Ground-state bootstrap of a soft mode with two components

On the whole of ℝ², with ħ = 1, H = ½(p_x² + p_y²) + V and
  V = 0.5(x² + y²) + 0.5(x² + y²)² − 0.25(x³ − 3xy²) − 0.25xy.
Bound the ground energy E₀ on both sides.

Bounds, including derived ones, are rounded outwards (lower ones down, upper ones up). Widths, growth factors and percentages come from the printed numbers, and keep two significant digits.

Expanded, V = 0.5x⁴ + x²y² + 0.5y⁴ − 0.25x³ + 0.75xy² + 0.5x² − 0.25xy + 0.5y². The partial derivatives of V are
  V_x = 2x³ + 2xy² − 0.75x² + 0.75y² + x − 0.25y
  V_y = 2x²y + 2y³ + 1.5xy − 0.25x + y
Stationarity, ⟨[H, O]⟩ = 0, gives
  O = xp_x: ⟨p_x²⟩ = 2⟨x⁴⟩ + 2⟨x²y²⟩ − 0.75⟨x³⟩ + 0.75⟨xy²⟩ + ⟨x²⟩ − 0.25⟨xy⟩
  O = yp_y: ⟨p_y²⟩ = 2⟨x²y²⟩ + 2⟨y⁴⟩ + 1.5⟨xy²⟩ − 0.25⟨xy⟩ + ⟨y²⟩
  O = p_x: 2⟨x³⟩ + 2⟨xy²⟩ − 0.75⟨x²⟩ + 0.75⟨y²⟩ + ⟨x⟩ − 0.25⟨y⟩ = 0
  O = p_y: 2⟨x²y⟩ + 2⟨y³⟩ + 1.5⟨xy⟩ − 0.25⟨x⟩ + ⟨y⟩ = 0
So E₀ = ⟨ε⟩, with ε = 1.5x⁴ + 3x²y² + 1.5y⁴ − 0.625x³ + 1.875xy² + x² − 0.5xy + y².

Every state has ⟨O†O⟩ ≥ 0, and the ground state also has ⟨O†[H, O]⟩ ≥ 0, as O cannot lower its energy. For O = ∂_x + W, with a polynomial W, these are ⟨P⟩ ≥ 0 and ⟨N⟩ ≥ 0, where
  P = xV_x + W² − W_x, N = ½V_xx − 2WV_x + 0.5|∇W|², and likewise in the other variables.

From below:
  O = ∂_x + 1.5x − 0.1y − 0.2x² + 0.2y²: P₁ = 2.04x⁴ + 1.92x²y² + 0.04y⁴ − 1.35x³ + 0.04x²y + 1.35xy² − 0.04y³ + 3.25x² − 0.55xy + 0.01y² + 0.4x − 1.5
  O = ∂_y − 0.1x + 1.5y + 0.3xy: P₂ = 2.09x²y² + 2y⁴ − 0.06x²y + 2.4xy² + 0.01x² − 0.55xy + 3.25y² − 0.3x − 1.5
  ε − 0.5P₁ − 0.5P₂ = 0.48x⁴ + 0.995x²y² + 0.48y⁴ + 0.05x³ + 0.01x²y + 0.02y³ − 0.63x² + 0.05xy − 0.63y² − 0.05x + 1.5
This equals 1.25 + vᵀGv, where the positive pivots of G's Gaussian elimination show that it is a sum of squares:
  v = (y², xy, x², y, x, 1), G = [0.48, 0, 0.43, 0.01, 0.031, −0.33; 0, 0.135, 0, −0.031, 0.009, 0.018; 0.43, 0, 0.48, −0.004, 0.025, −0.33; 0.01, −0.031, −0.004, 0.03, 0.007, 0; 0.031, 0.009, 0.025, 0.007, 0.03, −0.025; −0.33, 0.018, −0.33, 0, −0.025, 0.25], pivots ≈ 0.48, 0.14, 0.095, 0.021, 0.024, 0.0035
Hence E₀ ≥ 1.25.

From above:
  O = ∂_x + 2.2x + 0.1xy: N₃ = −0.4x⁴y − 0.4x²y³ − 8.8x⁴ + 0.15x³y − 8.8x²y² − 0.15xy³ + 3.3x³ − 0.2x²y − 3.25xy² − 1.395x² + 1.1xy + 1.005y² − 0.75x + 0.22y + 2.92
  O = ∂_y + 2.2y − 0.1x²: N₄ = 0.4x⁴y + 0.4x²y³ + 0.3x³y − 8.8x²y² − 8.8y⁴ − 0.05x³ + 0.2x²y − 6.6xy² + 1.02x² + 1.1xy − 1.4y² + 0.75x + 2.92
  −ε − 0.24N₃ − 0.24N₄ + 0.02V_y = 0.612x⁴ − 0.108x³y + 1.224x²y² + 0.036xy³ + 0.612y⁴ − 0.155x³ + 0.04x²y + 0.489xy² + 0.04y³ − 0.91x² + 0.002xy − 0.9052y² − 0.005x − 0.0328y − 1.4016
This equals −1.88 + vᵀGv:
  v = (y², xy, x², y, x, 1), G = [0.612, 0.018, 0.439, 0.02, 0.0818, −0.494; 0.018, 0.346, −0.054, 0.1627, 0.0208, −0.001; 0.439, −0.054, 0.612, −0.0008, −0.0775, −0.493; 0.02, 0.1627, −0.0008, 0.0828, 0.002, −0.0164; 0.0818, 0.0208, −0.0775, 0.002, 0.076, −0.0025; −0.494, −0.001, −0.493, −0.0164, −0.0025, 0.4784], pivots ≈ 0.61, 0.35, 0.28, 0.0051, 0.0016, 0.014
Hence E₀ ≤ 1.88.

Give weight 1 to x and y and weight 2 to each momentum. Both conditions, for all O up to a total weight, and stationarity, for products of two such O, form a semidefinite program in the moments. Its least and greatest ⟨H⟩ bound E₀, and its duals are checked exactly. The width between the bounds is relative to the zero-point energy, E₀ − min V ≈ 1.47.

constraints | free moments | lower | upper | width | seconds
⟨V⟩ with position moments only | 14 | −0.0001 | none | — | 0.01
weight 2, without ⟨O†[H, O]⟩ ≥ 0 | 11 | 1.29 | none | — | 0.02
weight 2 (8 operators) | 15 | 1.29 | 1.82 | 0.36 | 0.03
weight 3 (16 operators) | 33 | 1.4679 | 1.488 | 0.014 | 0.08
weight 4 (30 operators) | 50 | 1.4697633 | 1.46998 | 1.5×10⁻⁴ | 0.4
weight 5 (50 operators) | 83 | 1.46976881 | 1.46976896 | 1.0×10⁻⁷ | 2

Trial states give E₀ ≤ 1.4775 (Hartree product) and E₀ ≤ 1.46976882 (44 oscillator states a variable). The bootstrap's upper bound passes the first at weight 4.

With constraints left out at weight 4, each bound's distance from the opposite end of the best interval, [1.46976881, 1.46976882], grows by the factor in brackets:

restriction | lower | upper
no product of two momenta | 1.469709 (×11) | 1.47005 (×1.3)
⟨O†O⟩ only without momenta | 1.33 (×25000) | 1.503 (×160)
⟨O†O⟩ only to weight 3 | 1.46888 (×160) | 1.4742 (×21)
no O of weight 4 acts on x | 1.46903 (×130) | 1.4793 (×45)
no O of weight 4 acts on y | 1.46899 (×140) | 1.482 (×58)

The same constraints bound other means. The further columns are uncertified.

mean of | certified at weight 4 | a loose optimum at weight 2, without ⟨O†[H, O]⟩ ≥ 0 | Hartree product state
x | [−0.00037, −0.00019] | −0.00040 | −0.0053
y | [−0.00429, −0.00412] | −0.0077 | −0.00043
x² | [0.28613, 0.28639] | 0.33 | 0.28
y² | [0.28617, 0.28644] | 0.33 | 0.28
xy | [0.01043, 0.01063] | 0.019 | 0 within 10⁻⁴
x⁴ | [0.23164, 0.23191] | 0.17 | 0.23
p_x² | [0.88696, 0.88720] | 0.76 | 0.89

The variance of y is at least 0.286, so the dipole sum rule makes its polarizability at least 4 × 0.286² ≥ 0.327. A Gaussian with variances 0.28 and 0.28 gives E₀ ≤ 1.4865, above the best upper bound by 1.1% of the zero-point energy. The harmonic approximation min V + ½Σω, with min V ≈ 0 and ω ≈ 0.87, 1.12, gives 0.995, which is provably too low.